Building the Kantorovich potential of three electrons on 6 sites of a square lattice

A finite lattice model has three electrons, at most one per site. The sites are A (0,0), B (0,1), C (1,1), D (0,2), E (1,2), F (0,3):

  A
  B C
  D E
  F

The Coulomb pair energy 60/r is rounded to w = 60, 42, 30, 27, 20 at squared distances r² = 1, 2, 4, 5, 9. The mean occupations are ρ = A 0.35, B 0.55, C 0.95, D 0.35, E 0.55, F 0.25. A plan is a mixture of configurations (lists of occupied sites) with these means, and V is the least mean repulsion of any plan. No quantum state with these occupations has less.

The pair energies are
   B  C  D  E  F
A 60 42 30 27 20
B    60 60 42 30
C       42 60 27
D          60 60
E             42

Given any potential u on the sites, call a configuration's repulsion minus its sum of u its net energy. If c is the lowest of the 20 net energies, averaging gives V ≥ c + Σ u_i ρ_i. Start from u = 0. The lowest configurations are ACF, AEF, so V ≥ c = 42 + 20 + 27 = 89.

If every lowest configuration has at most k electrons in a set S, but ρ(S) > k, raising u on S by δ gains δ(ρ(S) − k), until a fuller configuration ties. Each step scans many sets for an S with a large gain. It lists the configurations that are lowest, then one that ties with them soonest and its present net energy.
1. S = BCDE has ρ = 2.4 but gets 1 from ACF, AEF. ACD has 2 there, at 114, so δ = 25. Now u = (0, 25, 25, 25, 25, 0), c = 64, V ≥ 124.
2. S = BCDE has ρ = 2.4 but gets at most 2 from ACD, ACF, AEF, BEF. BCD has 3 there, at 162 − 25 − 25 − 25 = 87, so δ = 23. Now u = (0, 48, 48, 48, 48, 0), c = 18, V ≥ 133.2.
3. S = ACEF has ρ = 2.1 but gets at most 2 from ACD, BCD, BCE, BDE, BEF, CDE. ACE has 3 there, at 129 − 48 − 48 = 33, so δ = 15. Now u = (15, 48, 63, 48, 63, 15), c = −12, V ≥ 134.7.
4. S = ABCF has ρ = 2.1 but gets at most 2 from ACD, ACE, BCE, BEF, CDE, CEF. BCF has 3 there, at 117 − 48 − 63 − 15 = −9, so δ = 3. Now u = (18, 51, 66, 48, 63, 18), c = −18, V ≥ 135.

The lowest configurations can now be mixed into ρ, and such a plan attains the bound:
probability | configuration | repulsion | sum of u
0.4 | BCE | 60 + 42 + 60 = 162 | 180
0.35 | ACD | 42 + 30 + 42 = 114 | 132
0.1 | BCF | 60 + 30 + 27 = 117 | 135
0.1 | CEF | 60 + 27 + 42 = 129 | 147
0.05 | BEF | 42 + 30 + 42 = 114 | 132
Hence V = 0.4·162 + 0.35·114 + 0.1·117 + 0.1·129 + 0.05·114 = 135, which is 35.17 below the mean field, Σ_{i<j} w_ij ρ_i ρ_j = 170.17. Relative to that 35.17, the gap was 131% initially, 31% after step 1, 5.1% after step 2 and 0.85% after step 3.

An error in the potential leaves the bound valid, at this price:
change | a lowest configuration | change in c | change in Σ u_i ρ_i | loss
u_C + 5 | ACD | −5 | 4.75 | 0.25
u_C − 5 | BEF | 0 | −4.75 | 4.75
u_B + 5 | BCE | −5 | 2.75 | 2.25
u_B − 5 | ACD | 0 | −2.75 | 2.75
u_E + 5 | ACE | −5 | 2.75 | 2.25
u_E − 5 | ACD | 0 | −2.75 | 2.75
u_A + 5 | ACD | −5 | 1.75 | 3.25
u_A − 5 | BCE | 0 | −1.75 | 1.75